Bounds on the addition energy of an 11-site piece of the triangular lattice in the Hubbard model

The sites, with one orbital each, lie on a triangular grid:

 1   2   3   4   5
   6       7       8
     9  10
      11

The 14 nearest-neighbour bonds are 1–2–3–4–5, 9–10–11, 1–6, 2–6, 3–7, 4–7, 5–8, 6–9, 7–10 and 9–11. The Hamiltonian is H = −t Σ hᵢⱼ + U Σ nᵢ↑nᵢ↓, where hᵢⱼ = Σσ (c†ᵢσ cⱼσ + h.c.) hops along a bond. Here t = 1 and U = 2, so energies are in units of t.

E(N) is the lowest energy of this finite lattice model with N electrons and any spin. We bound Δ = E(14) + E(12) − 2E(13).

Bounds are rounded outwards (lower ones down, upper ones up). Differences and percentages come from the printed numbers.

The one-electron levels are −2.7680, −2.0382, −1.8794, −1.0440, 0.2689, 0.3473, 0.5921, 1.1763, 1.5321, 1.8130 and 2, so 13 free electrons leave an open shell, with one in the orbital at 0.5921. Site by site, the frontier orbital is (0.49, 0.05, −0.18, 0.24, 0.22, −0.33, −0.18, −0.37, −0.33, 0.05, 0.49) at 0.5921.

energy | N = 12 | N = 13 | N = 14 | second difference
free electrons | −14.2268 | −13.6347 | −13.0426 | 0.0000
least interaction energy | 2 | 4 | 6 | 0
best determinant found (upper bounds) | −7.750 | −6.060 | −4.069 | 0.301
Lanczos vector (upper bounds) | −8.424 | −6.682 | −4.709 | 0.231

The Lanczos vectors have spins 0, 1/2 and 0. To prove Δ > 0, lower bounds on E(12) and E(14) must add up to more than 2×(−6.682) = −13.364. For each N we minimize ⟨H⟩ over moments for which ⟨A†B⟩ is a positive semidefinite matrix and ⟨A†(Σnᵢ − N)⟩ = 0, averaging over the symmetry (1↔11, 2↔10, 3↔7, 6↔9), and verify the dual solution in interval arithmetic. For N = 13 every multiplet has a member with total Sᶻ = ½, so that is fixed too. Rung 0 draws A and B from 1, cᵢσ, nᵢ, nᵢ↑nᵢ↓, cᵢ↑cᵢ↓ and the spins Sᵢ, and each later rung adds a family, all together with adjoints, spin-rotated images and i ↔ j.

rung | added | most moments | seconds | E(12) ≥ | E(13) ≥ | E(14) ≥ | Δ ≥ | Δ ≤
0 | – | 412 | 0.3 | −12.223 | −9.635 | −7.043 | −5.902 | 6.137
1 | nᵢ↓cᵢ↑ on the 11 sites | 590 | 0.6 | −9.344 | −7.410 | −5.284 | −1.264 | 1.687
2 | Sᶻᵢcⱼ↑ + S⁻ᵢcⱼ↓ on the 14 bonds | 1475 | 4.0 | −8.827 | −6.970 | −4.897 | −0.360 | 0.807
3 | Sᶻᵢcₖ↑ + S⁻ᵢcₖ↓ on the 15 pairs i, k two bonds apart | 3209 | 25 | −8.695 | −6.876 | −4.827 | −0.158 | 0.619
4 | c†ᵢσ cⱼσ′ and cᵢσ cⱼσ′ on the 14 bonds | 4351 | 46 | −8.689 | −6.868 | −4.824 | −0.149 | 0.603

No rung decides the sign of Δ, which the trial states put at 0.231. The last brackets on the three energies are 0.265, 0.186 and 0.115 wide, which makes that on Δ 0.752 wide, or 326% of the trial states' |Δ|.

Rung 2 gives these bounds when it is told less about the sector.

rung 2 with | E(12) ≥ | E(13) ≥ | E(14) ≥ | Δ ≥ | Δ ≤
no condition on Sᶻ | −8.827 | −7.030 | −4.897 | −0.360 | 0.927
only ⟨Σnᵢ⟩ = N | −8.827 | −7.030 | −4.897 | −0.360 | 0.927

These are some of the last rung's uncertified moments, with the symmetry-averaged trial states' in brackets.

moment | N = 12 | N = 13 | N = 14
⟨n₁⟩ | 1.062 (1.037) | 1.193 (1.206) | 1.326 (1.349)
⟨n₂⟩ | 1.089 (1.106) | 1.154 (1.149) | 1.197 (1.185)
⟨n₃⟩ | 1.113 (1.128) | 1.191 (1.195) | 1.256 (1.251)
⟨n₄⟩ | 1.094 (1.112) | 1.185 (1.188) | 1.270 (1.277)
⟨n₅⟩ | 1.099 (1.089) | 1.164 (1.142) | 1.242 (1.223)
⟨n₆⟩ | 1.074 (1.057) | 1.163 (1.163) | 1.247 (1.247)
⟨n₈⟩ | 1.131 (1.144) | 1.248 (1.244) | 1.437 (1.436)
Σ⟨nᵢ↑nᵢ↓⟩ | 2.348 (2.534) | 3.018 (3.150) | 3.778 (3.869)

Around other electron numbers, rung 2 gives:

N | E(N) ≥ | E(N) ≤ | Δ ≥ | trial Δ | Δ ≤
9 | −12.309 | −12.097 | – | – | –
10 | −11.440 | −11.080 | −0.412 | 0.210 | 0.930
11 | −10.263 | −9.853 | −0.561 | 0.202 | 1.022
12 | −8.827 | −8.424 | −0.385 | 0.313 | 1.119
13 | −6.970 | −6.682 | −0.360 | 0.231 | 0.807
14 | −4.897 | −4.709 | 0.111 | 0.577 | 0.953
15 | −2.337 | −2.159 | −0.119 | 0.253 | 0.609
16 | 0.460 | 0.644 | −0.026 | 0.291 | 0.659
17 | 3.599 | 3.738 | – | – | –